Two biased qubits with XX coupling, and one mode with anisotropic coupling

With Pauli matrices X, Y, Z and an untruncated oscillator a, in units of a's quantum,
H = 0.25(X₁ + Z₁ + X₂ + Z₂) + X₁X₂ + a†a + [(0.8X₁ − 0.4iY₁)a† + h.c.].
Bound the ground energy E from below, by sums of squares and by constraints on the ground state's moments.

Bounds are rounded outwards (lower ones down, upper ones up). Gaps and percentages come from the printed numbers, unless stated otherwise.

H is real. A Ritz state with up to 10 quanta gives E ≤ −1.74114688, which is S ≈ 0.617 below the uncoupled level at −1.1246. Dropping the square A†A with A = 0.8X₁ − 0.4iY₁ + a leaves −0.8 + 0.25(X₁ + X₂ + Z₂) − 0.39Z₁ + X₁X₂, so E ≥ −1.9972, a gap of 0.41 S.

Any other squares A†A may be dropped too, if what remains acts on the qubits alone. Letting A combine a, a† and qubit operators of the same symmetry gives −1.7902, closing 81% of that gap. Further terms in A, the best pair first, with the runners-up in brackets:
Z₁Z₂a and Z₁Z₂a†: −1.7530, 95% closed (in their place, the pair with Y₁Y₂a would reach about −1.7545 and that with Z₁a −1.7574).
Z₁a and Z₁a†: −1.7490, 97% closed (in their place, the pair with Z₂a would reach about −1.7490 and that with X₁a −1.7526).
iY₁X₂a and iY₁X₂a†: −1.7448, 99% closed (in their place, the pair with X₁X₂a would reach about −1.7453 and that with X₂a −1.7485).
iY₁Z₂a and iY₁Z₂a†: −1.74197, 99.7% closed (in their place, the pair with iZ₁Y₂a would reach about −1.74198 and that with X₁a −1.74253).

Pruned and rounded, such a certificate is H = R + Σ Qᵢⱼvᵢ†vⱼ, with Q positive semidefinite and given by its lower triangle:
v = (X₁, iY₁, iY₂, iY₁Z₂, Z₁X₂, Z₁Z₂, a, a†, Z₁Z₂a, Z₁Z₂a†),
Q = [0.648; −0.112, 0.452; −0.053, 0.029, 0.007; 0.003, 0.077, 0.003, 0.016; 0.017, 0.372, 0.016, 0.067, 0.328; −0.002, −0.047, −0.002, −0.008, −0.041, 0.007; 0.758, −0.281, −0.069, −0.023, −0.111, 0.014, 0.944; 0.041, 0.119, 0.003, 0.023, 0.111, −0.014, 0.005, 0.042; 0.023, 0.036, 0, 0.008, 0.036, −0.004, 0.013, 0.013, 0.007; −0.023, −0.036, 0, −0.007, −0.036, 0.004, −0.013, −0.013, −0.005, 0.007].
Expanding reproduces H's terms with oscillators, for example:
X₁a: 0.758 + 0.041 + 0.008 − 0.007 = 0.8
iY₁a: 0.281 + 0.119 = 0.4
a†a: 0.944 + 0.042 + 0.007 + 0.007 = 1
a: −0.004 + 0.004 = 0
iY₂a: 0.069 + 0.003 − 0.036 − 0.036 = 0
X₁Z₂a: 0.036 − 0.036 = 0
iY₁Z₂a: −0.023 − 0.023 + 0.023 + 0.023 = 0
Z₁X₂a: −0.111 + 0.111 = 0
Z₁Z₂a: 0.014 − 0.014 = 0
a²: 0.005 − 0.005 = 0
What remains is R = −1.507 + 0.266X₁ + 0.026Z₁ + 0.25X₂ + 0.096Z₂ + 0.256X₁X₂ + 0.094X₁Z₂ − 0.058Y₁Y₂ + 0.004Z₁X₂ + 0.064Z₁Z₂, whose lowest eigenvalue gives E ≥ −1.783. This short version closes 84% of the first gap.

Allowing every A that is linear in the oscillator is the same as minimizing ⟨H⟩ over moments of degree 2 with all ⟨A†A⟩ ≥ 0, and gives −1.74132. An eigenstate also has ⟨[H, O]⟩ = 0, which that optimum violates. Of the most violated cases, these four gain most, with shares from unrounded bounds:
[H, X₁Z₂a] = −0.8Z₂ − 0.4Z₁Z₂ − 2iY₂a − 0.5i(X₁Y₂a − Y₁Z₂a) − X₁Z₂a + 0.8(Z₁Z₂a² − Z₁Z₂a†a) has the mean −0.023. Imposed alone, it closes 37% of what is left.
[H, iY₂a] = −0.8iX₁Y₂ − 0.4Y₁Y₂ + 0.5(X₂a − Z₂a) − iY₂a − 2X₁Z₂a has the mean −0.022. Imposed alone, it closes 24% of what is left.
[H, Z₁X₂a] = 0.4X₁X₂ − 0.8iY₁X₂ − 2iY₁a − 0.5i(Y₁X₂a − Z₁Y₂a) − Z₁X₂a − 0.8(X₁X₂a² − X₁X₂a†a) − 1.6i(Y₁X₂a² + Y₁X₂a†a) has the mean −0.023. Imposed alone, it closes 22% of what is left.
[H, X₁a] = −0.8 − 0.4Z₁ − X₁a + 0.5iY₁a + 0.8(Z₁a² − Z₁a†a) has the mean 0.011. Imposed alone, it closes 19% of what is left.
A ground state has ⟨O†[H, O]⟩ ≥ 0 as well, since O cannot lower its energy. One case limits the fourth moment:
O = a²: ⟨1.6X₁a†²a − 0.8iY₁a†²a + 2a†²a²⟩ ≤ 0.

In the table O runs over the products whose commutator fits the degree, and ⟨Oᵢ†[H, Oⱼ]⟩ is a positive matrix. A row keeps the bound from a subset of its constraints if that came out higher.
constraints | moments | lower bound | gap/S | time
degree 2: squares | 51 | −1.74132 | 2.8e-4 | 20 ms
and [H, O] | 51 | −1.7411491 | 3.6e-6 | 20 ms
and O†[H, O] | 51 | −1.74114738 | 8.1e-7 | 60 ms
degree 4: squares alone | 125 | −1.74132 | 2.8e-4 | 60 ms
and O†[H, O] for O = a² | 125 | −1.741166 | 3.1e-5 | 40 ms
and [H, O] | 125 | −1.74114696 | 1.3e-7 | 50 ms
and O†[H, O] | 125 | −1.74114696* | 1.3e-7 | 0.2 s
*Proved, but the solver was too inaccurate to tell whether these constraints give more.
Squares of degree 4 alone gain nothing, as their quartic terms cannot cancel. The solver's residuals are bounded with the ground state's ‖aᵏψ‖ ≤ 1.2ᵏ, which follows from taking those powers for O. Maximizing ⟨H⟩ under the last row's constraints gives E ≤ −1.7411445 with no trial state.

With ⟨H⟩ held below the Ritz bound, the sixth row encloses these moments of the equal mixture of ground states:
moment | first row's optimum (uncertified) | proved
⟨X₁⟩ | −0.142 | [−0.1392, −0.1386]
⟨Z₁⟩ | 0.009 | [0.0084, 0.0085]
⟨X₂⟩ | 0.104 | [0.1015, 0.1021]
⟨Z₂⟩ | −0.376 | [−0.3712, −0.3710]
⟨X₁X₂⟩ | −0.915 | [−0.9158, −0.9157]
⟨X₁a⟩ | −0.764 | [−0.7600, −0.7599]
⟨iY₁a⟩ | −0.139 | [−0.1402, −0.1400]
⟨a²⟩ | 0.556 | [0.5519, 0.5520]
⟨a†a⟩ | 0.608 | [0.6025, 0.6026]